Where Temple's bound loses for ¹A′, ³A′ and ³A″ in BHe₂⁷⁺ (isosceles triangle with apex angle 90°, R = 0.8 bohr)

Two electrons move in the continuum around fixed nuclei: B and He(2) are each a distance R from He(1), at an angle of 90°, where R = 0.8. In atomic units Ĥ = h₁ + h₂ + 1/r₁₂, with h = −∇²/2 − 5/r_B − 2/r_He(1) − 2/r_He(2). Energies omit the nuclear repulsion, 4/0.8 + 10/0.8 + 10/1.1314 ≈ 26.339. The point group is Cs, with B at (0.40, 0, 0), He(1) at (−0.32, −0.36, 0) and He(2) at (−0.68, 0.36, 0). In each of the sectors ¹A′ (totally symmetric), ³A′ and ³A″ (transforming like z), the levels are E₀ ≤ E₁ ≤ …, with each multiplet counted once. How is a trial function's residual spread over kinetic energy, and what does weighting it gain?

Bounds are rounded outwards (lower ones and ρ down, upper ones up), and gaps and percentages come from the printed numbers. Gaps, w and w·m are rounded up, and shares of ‖r‖² down.

Certified lower bounds on the levels of h include −16.857 (1a′), −9.841 (2a′), −7.528 (3a′), −6.809 (1a″), −5.861 (4a′), −4.384 (2a″) and −3.944 (3a″). Their sums bound the levels of Ĥ, as the repulsion is positive. Bazley's projection, 1/r₁₂ ≥ (Q r₁₂ Q)⁻¹ with Q spanned by the pairs of 39 orbitals, restores part of it:

sector | some low configurations without repulsion | Bazley's E₀ ≥ | Bazley's E₁ ≥
¹A′ | (1a′)² −33.714, 1a′ 2a′ −26.698, 1a′ 3a′ −24.385 | −31.066 | −25.326
³A′ | 1a′ 2a′ −26.698, 1a′ 3a′ −24.385, 1a′ 4a′ −22.718 | −25.557 | −23.272
³A″ | 1a′ 1a″ −23.666, 1a′ 2a″ −21.241, 1a′ 3a″ −20.801 | −22.488 | −20.412

For a normalized ψ of K symmetrized correlated Gaussians, λ = ⟨Ĥ⟩ is an upper bound and r = (Ĥ − λ)ψ is the residual. If λ < ρ ≤ E₁, then (Ĥ − E₀)(Ĥ − ρ) ≥ 0, which gives Temple's E₀ ≥ λ − ‖r‖²/(ρ − λ). Even with half its kinetic energy, h is certified to stay above −32. So with T the electrons' kinetic energy and any s > 0, Ĥ + c ≥ (T + s)/2 for c = 64 + s/2. Dividing the product by Ĥ + c discounts the residual's short wavelengths, and gives the weighted bound E₀ ≥ λ − μ(ρ + c)/(ρ − λ) for a certified μ ≥ 2⟨r|(T + s)⁻¹|r⟩. Both norms are rounded up far enough to cover the rounding of λ.

Both norms come from m(t) = ⟨r|exp(−tT)|r⟩, in which kinetic energies above about 1/t are damped: ‖r‖² = m(0), and μ must be at least 2∫exp(−st)m(t)dt over t > 0. That integrand is convex, so trapezoids overestimate it, and any μ ≥ Σ w·m will do. The weight w is exp(−st) times the lengths of the intervals beside t, with 2/s for the unbounded one. Each sector's first table has m for several bases, and that sum for the largest, all rounded up. Its second compares some smaller bases' gaps with their error, estimated by the height δ of their λ above the best one.

¹A′ has ρ = −25.326, s = 20 and c = 74:

t | m, K = 16 | m, K = 64 | m, K = 256 | w | w·m
0 | 60.7 | 10.4 | 2.43 | 2.00×10⁻⁷ | 4.86×10⁻⁷
2×10⁻⁷ | not computed | not computed | 0.102 | 1.00×10⁻⁶ | 1.02×10⁻⁷
1×10⁻⁶ | not computed | not computed | 0.0249 | 4.80×10⁻⁶ | 1.20×10⁻⁷
5×10⁻⁶ | not computed | 0.633 | 0.00742 | 1.90×10⁻⁵ | 1.41×10⁻⁷
2×10⁻⁵ | 16.8 | 0.284 | 0.00307 | 9.50×10⁻⁵ | 2.92×10⁻⁷
0.0001 | 5.09 | 0.0981 | 0.00122 | 0.000480 | 5.86×10⁻⁷
0.0005 | 1.77 | 0.0272 | 0.000450 | 0.00189 | 8.51×10⁻⁷
0.002 | 0.599 | 0.00873 | 0.000147 | 0.00913 | 1.35×10⁻⁶
0.01 | 0.125 | 0.00223 | 2.48×10⁻⁵ | 0.0393 | 9.75×10⁻⁷
0.05 | 0.0188 | 0.000305 | 2.09×10⁻⁶ | 0.0516 | 1.08×10⁻⁷

The sum is at most 5.02×10⁻⁶. With μ = 5.02×10⁻⁶ and λ = −30.8045697 the gap is 5.02×10⁻⁶·48.674/5.4785697 ≤ 0.0000446, against Temple's 2.43/5.4785697 ≤ 0.444. So E₀ ∈ [−30.8046143, −30.8045697].

K | λ | δ | ‖r‖² | μ | Temple gap/δ | weighted gap/δ
2 | −30.199 | 0.606 | 295 | 1.15 | 100 | 19
4 | −30.605 | 0.200 | 206 | 0.348 | 195 | 16
8 | −30.760 | 0.0446 | 101 | 0.0896 | 417 | 18
32 | −30.8032 | 0.00137 | 29.2 | 0.00307 | 3891 | 20
64 | −30.80442 | 0.000150 | 10.4 | 0.000374 | 12656 | 22

³A′ has ρ = −23.272, s = 20 and c = 74:

t | m, K = 16 | m, K = 64 | m, K = 256 | w | w·m
0 | 57.5 | 13.4 | 3.22 | 1.00×10⁻⁶ | 3.22×10⁻⁶
1×10⁻⁶ | not computed | not computed | 0.161 | 5.00×10⁻⁶ | 8.05×10⁻⁷
5×10⁻⁶ | not computed | not computed | 0.0519 | 1.90×10⁻⁵ | 9.87×10⁻⁷
2×10⁻⁵ | not computed | 1.72 | 0.0198 | 9.50×10⁻⁵ | 1.89×10⁻⁶
0.0001 | 12.2 | 0.561 | 0.00697 | 0.000480 | 3.35×10⁻⁶
0.0005 | 5.76 | 0.139 | 0.00256 | 0.00189 | 4.84×10⁻⁶
0.002 | 2.29 | 0.0456 | 0.000906 | 0.00913 | 8.28×10⁻⁶
0.01 | 0.462 | 0.00978 | 0.000197 | 0.0393 | 7.75×10⁻⁶
0.05 | 0.0682 | 0.00131 | 2.19×10⁻⁵ | 0.0516 | 1.14×10⁻⁶

The sum is at most 3.23×10⁻⁵. With μ = 3.23×10⁻⁵ and λ = −25.537240 the gap is 3.23×10⁻⁵·50.728/2.265240 ≤ 0.000724, against Temple's 3.22/2.265240 ≤ 1.43. So E₀ ∈ [−25.537964, −25.537240].

K | λ | δ | ‖r‖² | μ | Temple gap/δ | weighted gap/δ
2 | −24.735 | 0.802 | 199 | 1.09 | 170 | 47
4 | −25.158 | 0.379 | 143 | 0.421 | 200 | 30
8 | −25.397 | 0.140 | 99.0 | 0.211 | 333 | 36
16 | −25.501 | 0.0362 | 57.5 | 0.0651 | 713 | 41

³A″ has ρ = −20.412, s = 20 and c = 74:

t | m, K = 16 | m, K = 64 | m, K = 256 | w | w·m
0 | 43.5 | 8.83 | 2.26 | 1.00×10⁻⁶ | 2.26×10⁻⁶
1×10⁻⁶ | not computed | not computed | 0.169 | 5.00×10⁻⁶ | 8.45×10⁻⁷
5×10⁻⁶ | not computed | 0.859 | 0.0708 | 1.90×10⁻⁵ | 1.35×10⁻⁶
2×10⁻⁵ | 16.0 | 0.395 | 0.0278 | 9.50×10⁻⁵ | 2.65×10⁻⁶
0.0001 | 4.97 | 0.158 | 0.00882 | 0.000480 | 4.24×10⁻⁶
0.0005 | 1.59 | 0.0606 | 0.00317 | 0.00189 | 6.00×10⁻⁶
0.002 | 0.565 | 0.0253 | 0.00136 | 0.00913 | 1.25×10⁻⁵
0.01 | 0.168 | 0.00695 | 0.000375 | 0.0393 | 1.48×10⁻⁵
0.05 | 0.0320 | 0.00115 | 5.31×10⁻⁵ | 0.0516 | 2.74×10⁻⁶

The sum is at most 4.74×10⁻⁵. With μ = 4.74×10⁻⁵ and λ = −22.46626 the gap is 4.74×10⁻⁵·53.588/2.05426 ≤ 0.00124, against Temple's 2.26/2.05426 ≤ 1.11. So E₀ ∈ [−22.46750, −22.46626].

K | λ | δ | ‖r‖² | μ | Temple gap/δ | weighted gap/δ
1 | −20.434 | 2.03 | 170 | 2.76 | 3807 | 3312
2 | −21.914 | 0.552 | 173 | 0.823 | 209 | 53
4 | −22.289 | 0.177 | 124 | 0.253 | 373 | 41
8 | −22.415 | 0.0513 | 75.4 | 0.0823 | 734 | 43
16 | −22.453 | 0.0133 | 43.5 | 0.0213 | 1602 | 42

At most 2.72 m(t) of ‖r‖² can lie at kinetic energies T < 1/t, so the rest lies higher. That share is shown for the largest basis, using a lower bound on its ‖r‖². The table also gives the factors by which the error and the two norms fall as K grows, and the enclosure's width relative to the ionization energy (the ion's ground energy, from a separate trial function, less this level's upper bound: −16.855 + 30.804 = 13.949 for ¹A′, −16.855 + 25.537 = 8.682 for ³A′, −16.855 + 22.466 = 5.611 for ³A″).

sector | share of ‖r‖² | K | δ falls by | μ by | ‖r‖² by | width | seconds for the largest basis
¹A′ | 1 − 2.72·0.102/2.41 ≥ 88% at T > 5000000 | 8 → 64 | 297 | 240 | 9.7 | 0.00032% | 57
³A′ | 1 − 2.72·0.161/3.21 ≥ 86% at T > 1000000 | 4 → 16 | 10 | 6.5 | 2.5 | 0.0083% | 54
³A″ | 1 − 2.72·0.169/2.25 ≥ 79% at T > 1000000 | 4 → 16 | 13 | 12 | 2.9 | 0.022% | 87